Adsorbed layer on the checkerboard lattice, with V₁, V₂, V₃, V₄ and V₅

The infinite checkerboard lattice consists of the integer points (x, y) with x + y odd, with metric R² = x² + y². Only symmetries that also keep the grid of points with x and y both even count. Each site has an occupation n = 0 or 1, and H = Σ V nᵢnⱼ, counting each pair once, with couplings labelled by symmetry class. The particles model adatoms on the bridge sites of an fcc(100) face, ignoring any lower symmetry of the substrate.

class | R² | example | pairs per site
1 | 2 | (1,0) to (0,1) | 2
2 | 4 | (−1,0) to (1,0) | 1
3 | 8 | (−1,0) to (1,2) | 2
4 | 10 | (3,0) to (0,1) | 4
5 | 16 | (−3,0) to (1,0) | 1

Bound the least energy per site E₀ at each coverage θ from 0 to 1/3, for (V₁, V₂, V₃, V₄, V₅) = (12, 9, 7, 3, 5).

With spatial averages θ = ⟨n⟩ and P = ⟨nᵢnⱼ⟩, the energy per site is E = 2V₁P₁ + V₂P₂ + 2V₃P₃ + 4V₄P₄ + V₅P₅. An inequality that holds in every state of a small cluster can be averaged over all the cluster's symmetry images. That makes it a linear constraint on these moments in any configuration, periodic or not. Below, a, b, c, … are the values on a cluster's sites, in order, and brackets give the classes of their pairs. Coexisting domains of two structures attain the chord between their points (θ, E). Kanamori's method proves a chord to be E₀ by writing E minus the chord as a sum of nonnegative terms.

For (12, 9, 7, 3, 5), E = 24P₁ + 9P₂ + 14P₃ + 12P₄ + 5P₅. A search of periodic cells suggests these structures, with moments (θ, P₁, P₂, P₃, P₄, P₅):
I: the empty lattice; (0, 0, 0, 0, 0, 0); E = 0
II: particles only where y ≡ 1 mod 6 (6-site cell); (1/6, 0, 0, 0, 0, 0); E = 0
III: particles only at (0,1), (2,1), (4,1), (−1,4), with periods (6,0), (0,6) (18-site 3×3 cell); (2/9, 0, 0, 0, 1/18, 0); E = 2/3
IV: particles only where y ≡ 1 mod 4 (4-site cell); (1/4, 0, 0, 0, 0, 1/4); E = 5/4
V: particles only where 5x + 6y ≡ 0, 1, 4, 7, 10, 13, 16, 19, 20, 25 mod 30 (30-site cell); (1/3, 1/15, 1/30, 0, 2/15, 1/15); E = 23/6

Chord I–II is exact, as E = 24P₁ + 9P₂ + 14P₃ + 12P₄ + 5P₅ ≥ 0.
On the 9-site cluster a (0,−1), b (−1,0), c (1,0), d (3,0), e (2,1), f (−1,2), g (1,2), k (3,2), l (0,3), add these lines, whose means follow the arrows:
  −(b + f) − 2(a + c + e + g + l) → −12θ
  2(ac + ce + eg + gl) + ab + de + ek + fl → 12P₁
  2(cd + gk) + bc + fg → 6P₂
  2(ae + el) + bg + cf → 6P₃
  2(ad + ag + cl + kl) + af + be + bl + ef → 12P₄
  2al + bd + fk → 4P₅
  2cg − 2dk → 0, in a further class 2′, with R² = 4
Over 2⁹ states the least sum is −2, so L₁ = 1 − 6θ + 6P₁ + 3P₂ + 3P₃ + 6P₄ + 2P₅ ≥ 0.
Chord II–III is exact, as E − (12θ − 2) = 2L₁ + 12P₁ + 3P₂ + 8P₃ + P₅ ≥ 0.
On the 5-site cluster a (0,−1), b (−1,0), c (1,0), d (3,0), e (2,1) [ab, ac, ce, de in class 1; bc, cd in 2; ae in 3; ad, be in 4; bd in 5], the integer N = a+b+c+d+e has ⟨N⟩ = 5θ and ⟨N²⟩ = 5θ + 8P₁ + 4P₂ + 2P₃ + 4P₄ + 2P₅, so (N−1)(N−2) ≥ 0 gives L₂ = 1 − 5θ + 4P₁ + 2P₂ + P₃ + 2P₄ + P₅ ≥ 0.
Chord III–IV is exact, as E − (21θ − 4) = L₁ + 3L₂ + 6P₁ + 8P₃ ≥ 0.
On the square a (0,−1), b (−1,0), c (1,0), d (0,1) [ab, ac, bd, cd in 1; ad, bc in 2], N = a+b+c+d has ⟨N⟩ = 4θ and ⟨N²⟩ = 4θ + 8P₁ + 4P₂, so (N−1)(N−2) ≥ 0 gives L₃ = 1 − 4θ + 4P₁ + 2P₂ ≥ 0.
On a (0,−1), b (−1,0), c (3,0), d (2,1), e (1,2) [ab, cd, de in 1; ad, be, ce in 3; ac, ae, bd in 4; bc in 5], N = a+b+c+d+e has ⟨N⟩ = 5θ and ⟨N²⟩ = 5θ + 6P₁ + 6P₃ + 6P₄ + 2P₅, so (N−1)(N−2) ≥ 0 gives L₄ = 1 − 5θ + 3P₁ + 3P₃ + 3P₄ + P₅ ≥ 0.
Chord IV–V is exact, as E − (31θ − 13/2) = 3L₂ + (3/2)L₃ + 2L₄ + 5P₃ ≥ 0.

So at chemical potential μ the ground state has θ = 1/6 for 0 < μ < 12, θ = 2/9 for 12 < μ < 21 and θ = 1/4 for 21 < μ < 31. A linear program at fixed θ also bounds E₀, starting from the range that the one-site moment leaves each term alone (Fréchet's inequalities). The table gives its bound at the θ of II, III, IV and V as larger clusters are admitted, and the worst gap there, relative to the 59/18 by which V beats a random arrangement with the same θ, which has E = 64/9.

θ | 1/6 | 2/9 | 1/4 | 1/3 | gap
each term alone (Fréchet) | 0 | 0 | 0 | 0 | 117%
plus L on ≤ 4 sites | 0 | 0 | 0 | 3/2 | 71%
plus L on ≤ 5 sites | 0 | 5/9 | 5/4 | 23/6 | 3.4%
plus L on ≤ 9 sites | 0 | 2/3 | 5/4 | 23/6 | 0

The searches whose results were kept took 0.3 s, with candidate clusters and inequalities already listed.